An electron and a repulsive charge in a disc with a magnetic field and a Robin wall: local-energy bounds

In effective atomic units, H = ½(−i∇ + A)² + 1/r acts in the 2D continuum region r < 5, with ∂ψ/∂r = −0.25ψ at r = 5. The vector potential A_φ = 0.125r describes a uniform field B = 0.25. States go as e^(imφ). Bound E, the second level with m = −2, from both sides. Levels are counted within that sector.

Bounds, including intermediate ones, are rounded outwards (lower ones down, upper ones up). Gaps and shortfalls come from the printed numbers.

Here ½(m/r + A_φ)² = 2/r² − 0.25 + 0.0078125r². Since 1/r − 0.25 + 0.0078125r² ≥ 0.125, and the second level without it is at least 0.9535, E ≥ 1.078.

Put r = 5x and write the radial function as r² f(x). On 0 < x < 1,
  Hf = [−64x f″ − 320f′ + (640 − 800x + 625x³)f]/(3200x).
The boundary condition is f′(1) = −(13/4)f(1). Any such f with one simple node and a bounded local energy e = Hf/f is the second eigenfunction of H − e, with eigenvalue 0, so E lies between the extremes of e. The node is put at x = 3/4. For e to stay finite, f needs f′(0) = 2f(0) (the cusp) and f″(3/4) = −(20/3)f′(3/4).

The simplest choice is f = 765 + 1530x − 9319x² + 10640x³ − 3664x⁴ = (3 − 4x)(255 + 850x − 1973x² + 916x³). Then e = (2508064 − 3818688x + 2324015x² − 201550x³ − 1233125x⁴ + 572500x⁵)/(816000 + 2720000x − 6313600x² + 2931200x³), which is least at x = 1 and greatest at x = 0, so 0.98 ≤ E ≤ 3.08.

Degree 6 allows:
  f = (3 − 4x)(15 + 50x + 16x² − 277x³ + 280x⁴ − 80x⁵) = 45 + 90x − 152x² − 895x³ + 1948x⁴ − 1360x⁵ + 320x⁶,
  f′ = 90 − 304x − 2685x² + 7792x³ − 6800x⁴ + 1920x⁵,
  f″ = −304 − 5370x + 23376x² − 27200x³ + 9600x⁴,
  3200x·Hf = 138336x + 1033600x² − 4412579x³ + 5935770x⁴ − 3752600x⁵ + 733425x⁶ + 961500x⁷ − 850000x⁸ + 200000x⁹,
  e = (46112 + 406016x − 929505x² + 739250x³ − 265200x⁴ − 109125x⁵ + 175000x⁶ − 50000x⁷)/(48000 + 160000x + 51200x² − 886400x³ + 896000x⁴ − 256000x⁵).
Expand both polynomials in x^j(1 − x)^(7 − j):
j | numerator | denominator | ratio
0 | 46112 | 48000 | 0.961
1 | 728800 | 496000 | 1.469
2 | 2474943 | 2019200 | 1.226
3 | 3795885 | 3449600 | 1.100
4 | 3130990 | 2742400 | 1.142
5 | 1294317 | 1033600 | 1.252
6 | 229505 | 182400 | 1.258
7 | 12548 | 12800 | 0.980
The denominators are positive, so f has no other zero and e is a weighted mean of the ratios. Rows 0 and 1, rounded outwards, prove 0.960 ≤ E ≤ 1.470. Subdivision sharpens that to 0.960 ≤ E ≤ 1.256, with e least at x = 0.

Degree 8 does better:
  f = (3 − 4x)(42 + 140x + 9x² − 310x³ − 600x⁴ + 1517x⁵ − 1002x⁶ + 216x⁷) = 126 + 252x − 533x² − 966x³ − 560x⁴ + 6951x⁵ − 9074x⁶ + 4656x⁷ − 864x⁸,
  f′ = 252 − 1066x − 2898x² − 2240x³ + 34755x⁴ − 54444x⁵ + 32592x⁶ − 6912x⁷,
  f″ = −1066 − 5796x − 6720x² + 139020x³ − 272220x⁴ + 195552x⁵ − 48384x⁶,
  3200x·Hf = 469824x + 755584x² + 1033790x³ − 19446980x⁴ + 39407675x⁵ − 34916678x⁶ + 15197456x⁷ + 66615x⁸ − 4980050x⁹ + 2910000x¹⁰ − 540000x¹¹,
  e = (156608 + 460672x + 958826x² − 5203892x³ + 6197369x⁴ − 3375734x⁵ + 564840x⁶ + 775325x⁷ − 626250x⁸ + 135000x⁹)/(134400 + 448000x + 28800x² − 992000x³ − 1920000x⁴ + 4854400x⁵ − 3206400x⁶ + 691200x⁷).
Expand both polynomials in x^j(1 − x)^(9 − j):
j | numerator | denominator | ratio
0 | 156608 | 134400 | 1.165
1 | 1870144 | 1657600 | 1.128
2 | 10282090 | 8451200 | 1.217
3 | 27561778 | 23043200 | 1.196
4 | 40639603 | 34755200 | 1.169
5 | 35091289 | 29676800 | 1.182
6 | 17469368 | 14556800 | 1.200
7 | 4802801 | 4105600 | 1.170
8 | 686107 | 624000 | 1.100
9 | 42764 | 38400 | 1.114
Rows 8 and 2, rounded outwards, prove 1.099 ≤ E ≤ 1.217. Subdivision sharpens that to 1.112 ≤ E ≤ 1.187, with e least near x = 0.98.

The next level in the sector is Δ ≈ 1.15 higher. Polynomials that share a numerical solution's node, near x = 0.7556, are fitted to flatten e about its energy. Checked exactly, they give:
degree | lower | upper | gap/Δ | seconds
6 | 1.07 | 1.28 | 0.18 | 0.01
8 | 1.162 | 1.173 | 0.0096 | 0.02
10 | 1.16738 | 1.16776 | 3.3e-4 | 0.03
12 | 1.167558 | 1.167569 | 9.6e-6 | 0.04
15 | 1.167563435 | 1.167563519 | 7.3e-8 | 0.06

At E ≈ 1.168 the eigenfunction's series begins 1 + 2x − 4.24x² − 8.77x³ + 6.96x⁴ + 15.8x⁵, and f/126 begins 1 + 2x − 4.23x² − 7.67x³ − 4.44x⁴ + 55.2x⁵. The printed f of degree 8 has ⟨r⟩ ≈ 3.073, against 3.056 for the eigenfunction (both uncertified). Its bounds are 0.065 Δ apart, while its mean energy is only 2.6e-4 Δ below E (from unrounded values). With the node held at 3/4, the fit of degree 15 gives only 1.115 ≤ E ≤ 1.192, a gap of 0.067 Δ. The comparison bound falls short of the best upper bound by 0.078 Δ (potential's minimum).

Local-energy bounds on the lowest level at five values of m:
m | lower | upper
1 | 0.6565 | 0.6566
0 | 0.4831 | 0.4832
−1 | 0.4065 | 0.4066
−2 | 0.4025 | 0.4026
−3 | 0.4527 | 0.4528
So E lies above the lowest levels of m = 1, 0, −1, −2 and −3.